Stretching zero-point energy of 2-methyl-1,3,4-thiadiazole

Consider the 4 bonds to hydrogen of 2-methyl-1,3,4-thiadiazole (SMILES Cc1nncs1), leaving out all other motion: 1 and 2 are C–H (1.102 Å, a = 1.94 Å⁻¹); 3 is C–H (1.098 Å, a = 1.92 Å⁻¹); 4 is C–H (1.092 Å, a = 1.9 Å⁻¹). With Δrᵢ a bond's extension and aᵢ its Morse parameter, let xᵢ = aᵢΔrᵢ ∈ ℝ, pᵢ = −i∂/∂xᵢ and yᵢ = 1 − exp(−xᵢ). Wilson's kinetic matrix and B3LYP/def2-SVP force constants, rounded and without couplings under 0.4%, give symmetric matrices g and f. In cm⁻¹, H = p·gp + y·fy, with

p·gp = 68.2(p₁² + p₂²) + 66.8p₃² + 65.5p₄² − 3.2p₁p₂ − 3.4(p₁p₃ + p₂p₃),
y·fy = 35300(y₁² + y₂²) + 37100y₃² + 40000y₄² + 440y₁y₂.

Bound its lowest eigenvalue E. All claims are about this model, not about experiment.

Bounds, including any figure marked "at least", are rounded outwards (lower ones down, upper ones up); within lower bounds, ε and d·η/2 are rounded up, and the bonds' energies down, while the full N is shrunk slightly. The percentages below come from the printed numbers.

Uncoupled, each bond would be a Morse oscillator with energy √(gᵢᵢfᵢᵢ) − gᵢᵢ/4, in all 2·1534.5492 + 1557.5554 + 1602.2664 = 6228.9202. Since |2gᵢⱼpᵢpⱼ| ≤ ε(gᵢᵢpᵢ² + gⱼⱼpⱼ²) for ε = |gᵢⱼ|/√(gᵢᵢgⱼⱼ), and likewise for f, paying for the cross terms leaves the shares (0.95, 0.95, 0.948, 1) of the gᵢᵢ and (0.993, 0.993, 1, 1) of the fᵢᵢ. So E ≥ 2·1490.81 + 1516.94 + 1602.26 = 6100.82, and with one quantum in bond 1 the next level is at least 8985.26.

Completing a square with any vector field F(x) gives p·gp ≥ div F − F·g⁻¹F. Take F = N(y − η) for a matrix N with diagonal d, so that div F = Σdᵢ(1 − yᵢ), and put η = f⁻¹d/2. What remains is a quadratic form, and

E ≥ tr N − d·η/2 whenever f − Nᵀg⁻¹N ⪰ 0.

For N = diag(1517.9, 1517.9, 1534.3, 1618.6) that matrix has the pivots 1480, 1240, 9.09, 2.05, and E ≥ 6188.7 − 64.67. The choice N = √(gf) makes the matrix vanish. Its trace is half the sum of the harmonic frequencies 3045.1, 3129.6, 3178.6, 3237.3, which before their rounding is at least 6295.2475. It has d = (1551.30, 1551.30, 1574.01, 1618.64) and η = (0.0218, 0.0218, 0.0212, 0.0202), whose unrounded values give d·η/2 ≤ 66.9455. A rounded version that passes the test exactly is N = [1551.29, −13.49, −20.27, 0; −13.49, 1551.29, −20.27, 0; −19.4, −19.4, 1574, 0; 0, 0, 0, 1618.64], which gives 6228.275.

From above, take the product of exp(−bᵢ(1 − mᵢ)xᵢ + bᵢyᵢ), with b = (22.75, 22.75, 23.57, 24.71) and means ⟨y⟩ = m = (0.0218, 0.0218, 0.0212, 0.0202). Its energy is 3081.180 (kinetic) + 3081.194 (variances) + 66.757 (m·fm). Ritz's method multiplies it by polynomials in y. Each distance below is to the best opposite bound, 6228.308261 or 6228.308262, relative to the anharmonic correction 66.9455.

method | bound | distance | time
N diagonal | ≥ 6124.03 | 156% | 20 ms
N on bonds that meet (10 entries) | ≥ 6228.3020 | 0.0094% | 20 ms
N full (16 entries) | ≥ 6228.3020 | 0.0094% | 2 ms
degree 0 (1 function) | ≤ 6229.14 | 1.2% | 20 ms
degree 2 (15 functions) | ≤ 6228.321 | 0.019% | 20 ms
degree 4 (70 functions) | ≤ 6228.308281 | 3.0×10⁻⁵% | 20 ms
degree 6 (210 functions) | ≤ 6228.308262 | 1.5×10⁻⁶% | 30 ms

Temple's inequality, with the variance 0.001208 at degree 6 and the next level's bound 8985.26, gives E ≥ 6228.308261. That beats the full N. So 6228.308261 ≤ E ≤ 6228.308262 for 2-methyl-1,3,4-thiadiazole, and the uncoupled value is too high by at least 0.61.

Forcing some entries of N to zero, and maximizing its trace again, shows what the 4 kinds of pair with the largest |NᵢⱼNⱼᵢ| are worth; the loss is the fall in the lower bound. Couplings are relative to the geometric mean of the diagonal, and the correlation of the y's is the Ritz state's.

pairs | bonds | in g | in f | correlation | loss
(1,3) (2,3) | C–H, C–H | −0.025 | 0 | −0.013 | 55
(1,2) | C–H, C–H | −0.023 | 0.006 | −0.015 | 26
(1,4) (2,4) | C–H, C–H | 0 | 0 | 0.000 | <0.3
(3,4) | C–H, C–H | 0 | 0 | 0.000 | <0.3

For other masses, recalculate the full N, and the Ritz value at degree 6 with b and m adapted to the new g. A deuteron on bond 1 makes g₁₁ = 36.75 and 5823.2076 ≤ E ≤ 5823.2150. A deuteron on bond 3 makes g₃₃ = 35.99 and 5816.9833 ≤ E ≤ 5816.9909. A deuteron on bond 4 makes g₄₄ = 35.33 and 5805.9840 ≤ E ≤ 5805.9903. In this model deuterium therefore prefers bond 4 (C–H), by at least 10 cm⁻¹.

Gaps and ratios use the printed bounds unless stated. Intermediate decimals and uncertified values are each rounded from full precision. The final lower bound is from Temple's inequality. The rounded N that is printed proves less.